An organic radical with 12 nuclei, in a field

An electron spin 1/2 has H = 200 Sᶻ + Σ A S·I (model values, MHz) with 2 × ¹H (I = 1/2, A = 6), 4 × ¹³C (I = 1/2, A = −12) and 6 × ¹⁴N (I = 1, A = −20). Bound the lowest energy E at M = Sᶻ + Σ Iᶻ = −11/2, 1/2 and 13/2.

Bounds are rounded outwards (lower ones down, upper ones up), and the pieces' minima and the coefficients in Hψ/ψ are rounded down. Gains and percentages come from the printed bounds.

A star of bonds has no sign problem, so by Perron–Frobenius each group's total spin K is maximal in the lowest state, K = (1, 2, 6). Give each a piece A S·K + βSᶻ − μm, with m = Sᶻ + Kᶻ. These sum to H − μM if Σβ = 200 + 2μ, and then E ≥ μM + the sum of their minima. Their lower Breit–Rabi levels are −A/4 − μm − ½√(A²(K+½)² + 2Aβm + β²), or AK/2 ± β/2 − μm in the stretched states m = ±(K+½). With μ = 0, β = (200, 0, 0) gives E ≥ −103.089 − 12.000 − 60.000 = −175.089 at every M.

Barta's bound is E ≥ min Hψ/ψ for any ψ > 0, with the off-diagonal elements made negative. View a group as 2K qubits with n up, and take ψ = Π zⁿ. To the diagonal energy, flip-flops add −Σ|A|z(2K − n)/2 with the electron up, and −Σ|A|n/(2z) with it down.

M = −11/2. The basis state Sᶻ = −1/2, Kᶻ = (1, 0, −6) gives E ≤ −(200 + 6×1 + 20×6)/2 = −163. With μ = 4.8 the minima are:
  A = 6, β = 27, at m = 1/2: −1.5 − 2.4 − ½√(9² + 162 + 27²) ≥ −19.489
  A = −12, β = 67, at m = −3/2: 3 + 7.2 − ½√(30² + 2412 + 67²) ≥ −33.962
  A = −20, β = 115.6, at m = −13/2 (stretched): −60 − 57.8 + 31.2 ≥ −86.600
So E ≥ −19.489 − 33.962 − 86.600 − 26.4 = −166.451. With z = (7, 4.12, 1.83), Hψ/ψ is at least:
  electron up, Σn = 3: −191.48 + 24n₁ + 18.72n₂ + 8.3n₃, least at (0, 0, 3): −166.58
  electron down, Σn = 4: −169 − 3.429n₁ + 4.543n₂ + 4.535n₃, least at (2, 0, 2): −166.788
So E ≥ −166.788 by Barta. Diagonalizing 21 states certifies [−165.3757, −165.3756], with ⟨Kᶻ⟩ ≈ (0.99, −0.70, −5.31).

M = 1/2. The basis state Sᶻ = −1/2, Kᶻ = (1, 2, −2) gives E ≤ −(200 + 6×1 − 12×2 + 20×2)/2 = −111. With μ = 6.5 the minima are:
  A = 6, β = 11, at m = 1/2: −1.5 − 3.25 − ½√(9² + 66 + 11²) ≥ −12.936
  A = −12, β = 54, at m = 1/2: 3 − 3.25 − ½√(30² − 648 + 54²) ≥ −28.393
  A = −20, β = 148, at m = −5/2: 5 + 16.25 − ½√(130² + 14800 + 148²) ≥ −94.513
So E ≥ −12.936 − 28.393 − 94.513 + 3.25 = −132.592. With z = (5.1, 4, 2.8), Hψ/ψ is at least:
  electron up, Σn = 9: −293.6 + 18.3n₁ + 18n₂ + 18n₃, least at (0, 4, 5): −131.6
  electron down, Σn = 10: −169 − 3.589n₁ + 4.5n₂ + 6.428n₃, least at (2, 4, 4): −132.466
So E ≥ −132.466 by Barta. Diagonalizing 30 states certifies [−129.5236, −129.5235], with ⟨Kᶻ⟩ ≈ (0.98, 1.16, −1.22).

M = 13/2. The basis state Sᶻ = −1/2, Kᶻ = (1, 2, 4) gives E ≤ −(200 + 6×1 − 12×2 − 20×4)/2 = −51. With μ = 12.6 the minima are:
  A = 6, β = 5.2, at m = 1/2: −1.5 − 6.3 − ½√(9² + 31.2 + 5.2²) ≥ −13.700
  A = −12, β = 42, at m = 3/2: 3 − 18.9 − ½√(30² − 1512 + 42²) ≥ −32.871
  A = −20, β = 178, at m = 7/2: 5 − 44.1 − ½√(130² − 24920 + 178²) ≥ −116.016
So E ≥ −13.700 − 32.871 − 116.016 + 81.9 = −80.687. With z = (10.97, 6.987, 4.592), Hψ/ψ is at least:
  electron up, Σn = 15: −615.548 + 35.91n₁ + 35.922n₂ + 35.92n₃, least at (2, 1, 12): −76.766
  electron down, Σn = 16: −169 − 3.274n₁ + 5.141n₂ + 7.822n₃, least at (2, 4, 10): −76.764
So E ≥ −76.766 by Barta. Diagonalizing 15 states certifies [−76.090, −76.089], with ⟨Kᶻ⟩ ≈ (0.99, 1.81, 4.04).

Each bound's distance from the upper end of E's enclosure, relative to that end's gain below the basis state. The last two bounds optimize a log ψ that is quadratic in the n's:
M | gain | pieces | Barta | quadratic, lower | quadratic, upper
−11/2 | 2.3756 | 45% | 59% | −165.466 (3.8%) | −165.3730 (0.11%)
1/2 | 18.5235 | 17% | 16% | −129.86 (1.8%) | −129.5225 (<0.01%)
13/2 | 25.089 | 18% | 2.7% | −76.139 (0.20%) | −76.089 (<0.01%)